Bottom of the lowest band, from local energies, in an orthorhombic lattice with space group Pnnn

A particle in the infinite continuum has H = −∇² + V, where

V = 0.6 C₁ + 0.4 C₂ − 0.6 C₃
C₁ = sin x sin y
C₂ = sin y sin z
C₃ = cos x cos y cos z

The coordinates are the phases bᵢ·r of the cell's reciprocal basis, so ∇² = ∂x² + 0.75∂y² + 1.25∂z², with energies in units of ħ²b₁²/2m. Reciprocal vectors G = (h, j, l) have integer entries, and |G|² = h² + 0.75j² + 1.25l². Bound the least energy E₀, which is measured from V's mean.

Bounds and percentage ranges are rounded outwards (lower limits down, upper ones up). Percentages come from the printed numbers.

Term by term V ≥ −(0.6×1 + 0.4×1 + 0.6×1) = −1.6, and subdividing the cell proves V ≥ v = −1.01. To improve on E₀ ≥ −1.01, write H = (∇ + ∇S)†·(∇ + ∇S) + ε, with S real and periodic. Here ε = V + ∇²S − |∇S|² is the local energy of exp(−S). The first term is nonnegative and annihilates exp(−S), so min ε ≤ E₀ ≤ max ε (Barta).

Build S from C₁, C₂ and C₃. Each symmetrized wave C below has −∇²C = tC, so its coefficient in ∇Cᵢ·∇Cⱼ is that in CᵢCⱼ times (tᵢ + tⱼ − t)/2.

wave | t | size at most
C₁ | 1.75 | 1
C₂ | 2 | 1
C₃ | 3 | 1
C₄ = sin x sin z | 2.25 | 1
C₅ = cos 2y | 3 | 1
C₆ = cos 2x | 4 | 1
C₇ = cos 2z | 5 | 1
C₈ = sin x cos 2y sin z | 5.25 | 1
C₉ = cos 2x cos 2y | 7 | 1
C₁₀ = cos 2y cos 2z | 8 | 1
C₁₁ = sin 2x sin 2y cos z | 8.25 | 1
C₁₂ = cos 2x cos 2z | 9 | 1
C₁₃ = cos x sin 2y sin 2z | 9 | 1
C₁₄ = cos 2x cos 2y cos 2z | 12 | 1

C₁² = 1/4 − (1/4) C₅ − (1/4) C₆ + (1/4) C₉, so |∇C₁|² = 7/16 − (1/16) C₅ + (1/16) C₆ − (7/16) C₉
C₁C₂ = (1/2) C₄ − (1/2) C₈, so ∇C₁·∇C₂ = (3/8) C₄ + (3/8) C₈
C₁C₃ = (1/4) C₁₁, so ∇C₁·∇C₃ = −(7/16) C₁₁
C₂² = 1/4 − (1/4) C₅ − (1/4) C₇ + (1/4) C₁₀, so |∇C₂|² = 1/2 − (1/8) C₅ + (1/8) C₇ − (1/2) C₁₀
C₂C₃ = (1/4) C₁₃, so ∇C₂·∇C₃ = −(1/2) C₁₃
C₃² = 1/8 + (1/8) C₅ + (1/8) C₆ + (1/8) C₇ + (1/8) C₉ + (1/8) C₁₀ + (1/8) C₁₂ + (1/8) C₁₄, so |∇C₃|² = 3/8 + (3/16) C₅ + (1/8) C₆ + (1/16) C₇ − (1/16) C₉ − (1/8) C₁₀ − (3/16) C₁₂ − (3/8) C₁₄

For S = s₁C₁ + s₂C₂ + s₃C₃, ε has mean −0.4375 s₁² − 0.5 s₂² − 0.375 s₃², and its terms include C₁ times 0.6 − 1.75 s₁, C₂ times 0.4 − 2 s₂ and C₃ times −0.6 − 3 s₃.

The coefficients 12/35, 0.2 and −0.2 would make ∇²S cancel V. Tuned for a term-by-term estimate, S = 0.34 C₁ + 0.2 C₂ − 0.2 C₃ gives
ε = −0.085575 + 0.005 C₁ − 0.051 C₄ + 0.004725 C₅ − 0.012225 C₆ − 0.0075 C₇ − 0.051 C₈ + 0.053075 C₉ + 0.025 C₁₀ − 0.0595 C₁₁ + 0.0075 C₁₂ − 0.04 C₁₃ + 0.015 C₁₄.
The waves add up to at most 0.33153 in size, so E₀ ≥ −0.4172.

Tuned for the true minimum, S = 0.27 C₁ + 0.2 C₂ − 0.16 C₃ gives
ε = −0.06149375 + 0.1275 C₁ − 0.12 C₃ − 0.0405 C₄ + 0.00475625 C₅ − 0.00775625 C₆ − 0.0066 C₇ − 0.0405 C₈ + 0.03349375 C₉ + 0.0232 C₁₀ − 0.0378 C₁₁ + 0.0048 C₁₂ − 0.032 C₁₃ + 0.0096 C₁₄.
At (π/2, 3π/2, 0), ε ≈ −0.1775, and subdivision proves −0.1903 ≤ ε ≤ 0.128 everywhere.

Since min ε is concave in S, it can be maximized numerically, and then proved by subdivision. The listed waves join S in order of their terms' sizes in the last ε above. The shortfall is measured from the upper end of −0.08585 ≤ E₀ ≤ −0.08584, which Ritz's method and a Schur complement give in 573 fully symmetric functions (the ground state is positive, so it has that symmetry).

waves in S | rounded coefficients of C₁, C₂, C₃ | E₀ ≥ | relative shortfall | time
C₁, C₂ and C₃ | 0.27, 0.21, −0.17 | −0.1900 | 121% | 94 ms
+ C₄, C₈ | 0.30, 0.18, −0.17 | −0.1711 | 99% | 0.2 s
+ C₉, C₁₁, C₁₃ | 0.33, 0.19, −0.18 | −0.1298 | 51% | 0.6 s
+ C₅, C₆, C₇, C₁₀, C₁₂, C₁₄ | 0.34, 0.20, −0.19 | −0.0979 | 14% | 3.1 s
+ 14 more from the previous row's ε | 0.34, 0.20, −0.20 | −0.0884 | 3.0% | 0.8 s

Add one wave to C₁, C₂ and C₃ and optimize again, for six of the eleven others. C₄ with a rounded coefficient of −0.0093 gives E₀ ≥ −0.1716 (removing 18% of the shortfall), C₈ with −0.0043 gives −0.1711 (18%), C₉ with 0.0045 gives −0.1639 (25%) and C₁₀ with 0.0035 gives −0.1710 (18%). C₁₁ and C₁₃ each remove little or nothing.

Second-order perturbation theory gives −0.6²×(1/4)/1.75 − 0.4²×(1/4)/2 − 0.6²×(1/8)/3 ≈ −0.08643, which is provably too low, by 0.67% to 0.69% of |E₀|.